A strict-correlation bound on the ground state of four electrons hopping on 8 sites of a kagome lattice

A finite lattice model has four spin-polarized electrons, at most one per site. Along two unit vectors at 60°, the sites are A (2,0), B (0,1), C (1,1), D (2,1), E (3,1), F (0,2), G (2,2), H (1,3):

     A
  B C D E
   F   G
      H

The Coulomb pair energy 120/r is rounded to w = 120, 69, 60, 45, 40 at squared distances r² = 1, 3, 4, 7, 9. An attraction −w to B (−170 on the site itself) gives the rounded site energies v = A −69, B −170, C −120, D −60, E −40, F −120, G −45, H −45. With n_i counting the particles on site i, the Hamiltonian is Ĥ = T + Σ v_i n_i + W, where W is the total repulsion and T hops with amplitude −t = −5 along the bonds AC, AD, BC, BF, CD, CF, DE, DG, EG, GH. E₀ is its lowest eigenvalue.

Bounds are rounded outwards (lower ones down, upper ones up). Gaps come from the printed numbers.

The pair energies are
   B   C   D   E   F   G   H
A 69 120 120  69  60  60  45
B    120  60  40 120  45  45
C        120  60 120  69  60
D            120  69 120  69
E                 45 120  60
F                     60  69
G                        120

Upper bounds. Without hopping, a best configuration (list of occupied sites) is ABEF, with repulsion 69 + 69 + 60 + 40 + 120 + 45 = 403 and site energy −399, so E₀ ≤ 4. A trial vector from diagonalizing 70 states gives E₀ ≤ −2.90, with ⟨n⟩ = A 0.64, B 1.00, C 0.16, D 0.03, E 0.66, F 0.66, G 0.14, H 0.71. Gaps are relative to the 6.90 that hopping gains.

Lower bounds. For any potential u, Ĥ = (T + Σ (v_i + u_i) n_i) + (W − Σ u_i n_i). The first part describes free fermions, and is at least the sum of its lowest filled levels, which are rounded down here. The second is classical, and is at least its minimum over the 70 configurations.
1. Take u = 0. The filled levels sum to −171.10 − 124.39 − 115.52 − 70.72 = −481.73. The classical minimum is 328, at ABEH. So E₀ ≥ −153.73 (gap 2186%).
2. Take u = −v, which leaves bare hopping. The filled levels sum to −14.24 − 9.27 − 3.67 − 0.40 = −27.58. The classical minimum is 403 − 399 = 4, at ABEF (tied with ABEH, ABFH and BEFH). So E₀ ≥ −23.58 (gap 300%).
3. Take the mean field of the trial occupations, Σ_{j≠i} w_ij ⟨n_j⟩, rounded and shifted: u = (31, 23, 185, 161, 0, 81, 116, 1). The filled levels sum to −147.36 − 44.24 − 40.43 − 39.08 = −271.11. The classical minimum is 558 − 543 = 15, at CDFG. So E₀ ≥ −256.11 (gap 3670%).
4. Maximize over u, which is Kohn–Sham theory with the strictly correlated functional, and round: u = (29, 60, 86, 53, 0, 80, 11, 5). The filled levels sum to −110.74 − 46.38 − 44.43 − 40.40 = −241.95. The classical minimum is 403 − 169 = 234, at ABEF (tied with ABEH, ABFG, ABFH, AEFH, BCEH, BDFH and BEFH). So E₀ ≥ −7.95 (gap 73%).

Before u is rounded, mixtures of the free ground states and of the classical minima share one density, A 0.53, B 1.00, C 0.31, D 0.06, E 0.63, F 0.48, G 0.31, H 0.69 (uncertified; rounding makes them total 4.01). The determinant of the filled levels is itself a trial state, with energy at most 12.4, which is worse than not hopping at all. The gap of 5.05 has two sources: the trial vector lies 3.89 above step 4's sum of levels and 1.16 above its classical minimum. Eight of the vector's likeliest configurations are
configuration | repulsion W | Σu | W − Σu above its minimum | probability
ABEH | 69 + 69 + 45 + 40 + 45 + 60 = 328 | 94 | 0 | 0.182
BEFH | 40 + 120 + 45 + 45 + 60 + 69 = 379 | 145 | 0 | 0.179
ABFH | 69 + 60 + 45 + 120 + 45 + 69 = 408 | 174 | 0 | 0.175
BCEH | 120 + 40 + 45 + 60 + 60 + 60 = 385 | 151 | 0 | 0.149
ABEF | 69 + 69 + 60 + 40 + 120 + 45 = 403 | 169 | 0 | 0.141
ABFG | 69 + 60 + 60 + 120 + 45 + 60 = 414 | 180 | 0 | 0.134
BDFH | 60 + 120 + 45 + 69 + 69 + 69 = 432 | 198 | 0 | 0.015
BDEH | 60 + 40 + 45 + 120 + 69 + 60 = 394 | 118 | 42 | 0.0025

Changing the hopping, with u optimized anew and each gap relative to that hopping's gain:
t | E₀ ≥, with u = 0 | E₀ ≥, best u | E₀ ≤ | gap
2 | −151.5 | 1.34 | 2.51 | 79%
5 | −153.8 | −7.95 | −2.90 | 73%
8 | −157.6 | −19.28 | −10.22 | 64%
20 | −188.6 | −69.69 | −50.62 | 35%
80 | −437.8 | −349.26 | −339.39 | 2.9%
200 | −1086.7 | −996.31 | −987.33 | 0.91%